Weighted clusters for the spin-1/2 XXZ model on the kagome lattice with bonds across the hexagons, J = (1, 1), Δ = −0.5

Spins 1/2 sit on the infinite kagome lattice with bonds across the hexagons. Its 2D cell has three sites (A1 to A3), and A2(0,1) is A2 shifted by (0,1) cells. Each cell's nine bonds form two symmetry classes:
class 1, J₁ = 1: A1–A2, A1–A2(0,1), A1–A3, A1–A3(−1,1), A2–A3, A2–A3(−1,0) (making a connected net)
class 2, J₂ = 1: A1–A1(1,0), A2–A2(1,−1), A3–A3(0,1) (diameters of the hexagons, making chains)
H = Σ J (SˣᵢSˣⱼ + SʸᵢSʸⱼ + Δ SᶻᵢSᶻⱼ) counts each bond once, with Δ = −0.5 and ħ = 1. Bound the ground-state energy per site, e.

Bounds are rounded outwards (lower ones down, upper ones up), and a tiny safety margin can shift even round values. Gaps and percentages come from the printed numbers.

Let t₁, t₂ be the means of ⟨SˣSˣ + SʸSʸ⟩ over each class and z₁, z₂ those of ⟨SᶻSᶻ⟩ over each class. Then e = 2t₁ + t₂ − z₁ − 0.5 z₂. One bond splits by its total Sᶻ, with levels −0.375, 0.625, −0.125. Term by term, e ≥ −3 × 0.375 = −1.1250.

Any state bounds e from above. These repeat a unit along the given cell vectors, perhaps with commuting or disjoint gates on top, so that interval arithmetic can evaluate them on the infinite lattice.
optimized unit | repeated by | e ≤
twelve unentangled spins | (2,0) (0,2) | −0.4857
twelve spins with 36 commuting gates exp(−iθSᶻSᶻ), one a bond, in local axes | (2,0) (0,2) | −0.4949
one 12-site cluster | (2,0) (0,2) | −0.4915
one 12-site cluster joined by three 4-site gates | (2,0) (0,2) | −0.4947

For Anderson's cluster bound, spread one cell's total couplings, 6 for t₁, 3 for t₂, −3 for z₁ and −1.5 for z₂, over the matching terms in a cluster, to make an operator W. Averaged over its symmetry copies, ⟨W⟩ = 3e in the ground state, so e ≥ λ/3 for its lowest eigenvalue λ. The weights can be tuned, and other terms added with weights that cancel over equivalent places, since neither changes that average. These are six of 48 clusters tried with tuned weights, each the best trade-off of bound and simplicity in its size range, except V, picked as a weaker contrast:
I, a class-1 bond with one of its nine neighbours and two further sites: A1, A2, A3, A3(0,1), A3(0,−1)
II, a class-1 bond with five of its nine neighbours: A1, A2, A3, A1(−1,0), A2(−1,1), A1(1,0), A2(1,−1)
III, A1 with its six neighbours and two further sites: A1, A1(1,0), A1(−1,0), A1(2,0), A1(−2,0), A2, A3, A2(0,1), A3(−1,1)
IV, A1 with its six neighbours and four further sites: A1, A1(1,0), A1(−1,0), A1(2,0), A1(−2,0), A1(3,0), A1(−3,0), A2, A3, A2(0,1), A3(−1,1)
V, a square with eight of its twelve neighbours: A1, A3, A3(0,1), A1(1,0), A2(1,0), A2(0,1), A2, A2(1,1), A1(0,1), A3(1,0), A1(1,−1), A3(−1,1)
VI, a class-2 bond with its ten neighbours and two further sites: A1, A1(1,0), A1(−1,0), A1(2,0), A1(−2,0), A1(3,0), A3, A2(1,0), A2(0,1), A3(0,1), A2, A3(1,0), A2(1,1), A3(−1,1)

The table has certified lower bounds on e, with the number of free weights in brackets. The gap is from a row's best bound to the best trial state's energy, relative to that energy's magnitude, 0.4949.
cluster | sites | bonds by class | equal weights | tuned weights | added pair terms | added four-site terms | gap | seconds
I | 5 | 3+2 | −0.5466 | −0.5353 (2) | none free | none free | 8.2% | <0.1
II | 7 | 4+4 | −0.6110 | −0.5309 (6) | −0.5302 (10) | −0.5287 (33) | 6.8% | 0.3
III | 9 | 6+4 | −0.5378 | −0.5243 (4) | −0.5233 (8) | −0.5232 (10) | 5.7% | 0.7
IV | 11 | 6+6 | −0.5341 | −0.5221 (6) | −0.5211 (16) | not run | 5.3% | 1
V | 12 | 18+3 | −0.5644 | −0.5614 (2) | −0.5613 (4) | −0.5609 (15) | 13% | 4
VI | 14 | 14+7 | −0.5708 | −0.5200 (12) | −0.5187 (32) | not run | 4.8% | 20
On VI, tuned weights close 67% of the gap from −0.5708 and added pair terms 1.7%. The 11 sites of IV beat the 12 of V by 0.0398.

Number the sites of IV from 1 to 11. Each row's terms share its weight evenly.
for | terms | equal weight | mean in a ground state of that W | tuned weight
t₁ | 1–8, 1–9, 1–10, 1–11 | 4 | 0.000 | 4.048
t₁ | 8–9, 10–11 | 2 | −0.500 | 1.952
t₂ | 1–2, 1–3 | 1 | −0.314 | 1.583
t₂ | 2–4, 3–5 | 1 | −0.291 | 1.118
t₂ | 4–6, 5–7 | 1 | −0.380 | 0.299
z₁ | 1–8, 1–9, 1–10, 1–11 | −2 | 0.000 | −1.993
z₁ | 8–9, 10–11 | −1 | −0.250 | −1.007
z₂ | 1–2, 1–3 | −0.5 | −0.076 | −0.615
z₂ | 2–4, 3–5 | −0.5 | −0.060 | −0.736
z₂ | 4–6, 5–7 | −0.5 | −0.132 | −0.149
Equal weights let t₁ be −0.500 on 8–9 but 0.000 on the equivalent 1–8. Tuning gives these two terms the weights 0.98 and 1.0, and both means become −0.132 in a mixture of the tuned W's lowest states. For total Sᶻ = 1/2, 3/2, 5/2, 7/2, 9/2, W's lowest levels are −1.5662, −1.5570, −1.5399, −1.4934, −1.3817, and no other sector goes below the least of them. With these rounded weights, interval Cholesky factorization proves W ≥ −1.5662, so e ≥ −0.5221.

The best lower bound is the table's entry for VI with added pair terms, whose certificate isn't printed. So −0.5187 ≤ e ≤ −0.4949, which is 0.0092 to 0.0330 below the unentangled state's −0.4857. Diagonalizing 15 sites with periods (2,−3) (1,1) gives an uncertified −0.4182, which the upper bound rules out for the infinite lattice.
uncertified mean | optimum of cluster VI | best trial state | difference × coefficient in e
t₁ | −0.1280 | −0.1183 | 0.0194
t₂ | −0.2982 | −0.2681 | 0.0301
z₁ | −0.0090 | 0.0013 | −0.0103
z₂ | −0.0530 | −0.0221 | −0.0155
The last column adds up to 0.0237, which differs from cluster VI's gap of 0.0238 owing to rounding.

Retuning cluster IV, without added terms, at other values of Δ gives these bounds, beside its uncertified means:
Δ | e ≥ | t₁ | t₂ | z₁ | z₂
−1.1 | −0.8251 | 0.00 | 0.00 | 0.25 | 0.25
−0.9 | −0.6751 | 0.00 | 0.00 | 0.25 | 0.25
−0.7 | −0.5357 | −0.06 | −0.21 | 0.14 | 0.03
−0.3 | −0.5425 | −0.13 | −0.31 | −0.02 | −0.07
−0.1 | −0.5662 | −0.14 | −0.30 | −0.03 | −0.07
0.3 | −0.6265 | −0.14 | −0.29 | −0.05 | −0.07
Used as a trial state at another Δ, the original ground state has energy e + (2z₁ + z₂)(Δ + 0.5), which can't be below that row's bound. Since e ≤ −0.4949, Δ = 0.3 gives 2z₁ + z₂ ≥ (−0.6265 + 0.4949)/0.8 ≥ −0.165 and Δ = −0.7 gives 2z₁ + z₂ ≤ (−0.5357 + 0.4949)/(−0.2) ≤ 0.204.